A moment hierarchy for spins 1/2 on a polyhedron of 9 quadrilaterals and 6 hexagons

All 23 sites have spin s = 1/2. H = Σ J Sᵢ·Sⱼ over 36 bonds:
J = 1 on the path 1–2–…–23, 1–18, 1–20, 2–17, 3–16, 4–23, 5–8, 6–15, 7–14, 8–11, 9–22, 10–21, 12–19, 13–16, 20–23
It has 8,388,608 states and 6 site symmetries. Enclose its ground-state energy E₀.

Bounds are rounded outwards (lower ones down, upper ones up). Gaps and percentages come from the printed bounds.

Luttinger–Tisza. As a matrix, J + diag(μ) ⪰ 0 for μ = 3 on {1…7,9…15,17,18,19,21,22,23} and 4 on {8,16,20}. Then H + ½Σ μSᵢ² is a sum of squares, and E₀ ≥ −½Σ μ s(s+1) = −½(20×3×0.75 + 3×4×0.75) ≥ −27.000. With s² instead, unentangled states have ⟨H⟩ ≥ −9.000.

Or split H into solvable pieces and their symmetry images, and add up the minima. S(A) sums the spins on the sites A:
  S₈·S(5,7,9,11) ≥ −(1/2)×(2 + 1) = −1.5; likewise S₁₆·S(3,13,15,17) and S₂₀·S(1,19,21,23)
  S₂·S(1,3,17) ≥ −(1/2)×(3/2 + 1) = −1.25 [6 images]
  S₄·S(3,5,23) ≥ −(1/2)×(3/2 + 1) = −1.25; likewise S₁₂·S(11,13,19)
So E₀ ≥ −3×1.5 − 6×1.25 − 2×1.25 = −14.5. Luttinger–Tisza's optimum would make S₈·S(5,7,9,11) ≈ −3.0, below its minimum.

Singlets on 2–17, 3–16, 4–23, 5–8, 6–15, 7–14, 9–22, 10–11, 12–13, 18–19, 20–21 give E₀ ≤ −11×0.75 = −8.25.

Matrix-product states of spin 1/2 keeping 10, 30, 100 and 300 multiplets (7 s) certify E₀ ≤ −13.153, −13.265, −13.273 and −13.273. From below, minimize ⟨H⟩ over moments that obey ⟨O†O⟩ ≥ 0 for O in a growing span of operators, and two commutator conditions that any ground state meets. Quadratics are Sᵢ·Sⱼ, Sᵢ×Sⱼ and the symmetric traceless tensors SᵢᵃSⱼᵇ. Gaps are relative to the best trial energy, −13.273:
  the identity and the 23 spins, which is Luttinger–Tisza with the best μ (48 moments, <0.1 s): E₀ ≥ −27.000, gap 103%
  + quadratics on the 36 bonds (342 moments, 0.2 s): E₀ ≥ −13.952, gap 5.1%
  + quadratics on 96 pairs within distance 2 (1825 moments, 4 s): E₀ ≥ −13.771, gap 3.8%
  + ⟨[H, Sᵢ·Sⱼ×Sₖ]⟩ = 0 on connected sites (1825 moments, 4 s): no gain at this precision
  + ⟨[O†, [H, O]]⟩ ≥ 0 on bonds (1825 moments, 5 s): E₀ ≥ −13.726, gap 3.4%
So −0.5968 ≤ E₀/23 ≤ −0.5770. Entanglement gains at least −9 + 13.273 = 4.273, and the enclosure's width, 0.453, is 11% of that.

The quadratics gain 13.229 in reaching −13.771. That bound barely changes without Sᵢ·Sⱼ, falls to −14.160 (3% of the gain lost) without Sᵢ×Sⱼ and barely changes without the tensors.

Uncertified mean ⟨Sᵢ·Sⱼ⟩ in the last relaxation (trial state in brackets), for 60 of the 253 pairs:
  distance 1: −0.391 (−0.381) on 6 pairs like 1–2, −0.421 (−0.414) on 6 pairs like 1–18, −0.341 (−0.328) on 6 pairs like 1–20, −0.387 (−0.370) on 6 pairs like 2–3, −0.387 (−0.369) on 6 pairs like 3–4, −0.361 (−0.350) on 6 pairs like 3–16
  distance 2: 0.198 (0.188) on 6 pairs like 1–3
  distance 3: −0.183 (−0.168) on 6 pairs like 1–4
  distance 4: 0.171 (0.133) on 6 pairs like 1–5
  distance 5: −0.143 (−0.116) on 6 pairs like 1–6
The pieces' gap of 9.2% arises as the trial state's unrounded correlations give S₈·S(5,7,9,11) ≈ −1.36 against −1.5, S₂·S(1,3,17) ≈ −1.17 against −1.25 and S₄·S(3,5,23) ≈ −1.11 against −1.25.

With ⟨H⟩ at most the trial energy, quadratics and commutators certify that in any ground state ⟨Sᵢ·Sⱼ⟩, averaged over the 6 pairs like 1–20, is in [−0.418, −0.22], out of [−0.75, 0.25]. Likewise S(S+1) ≤ 6.1, so the total spin is at most 3/2. As no loop is frustrated, Lieb–Mattis does better, and gives exactly 1/2.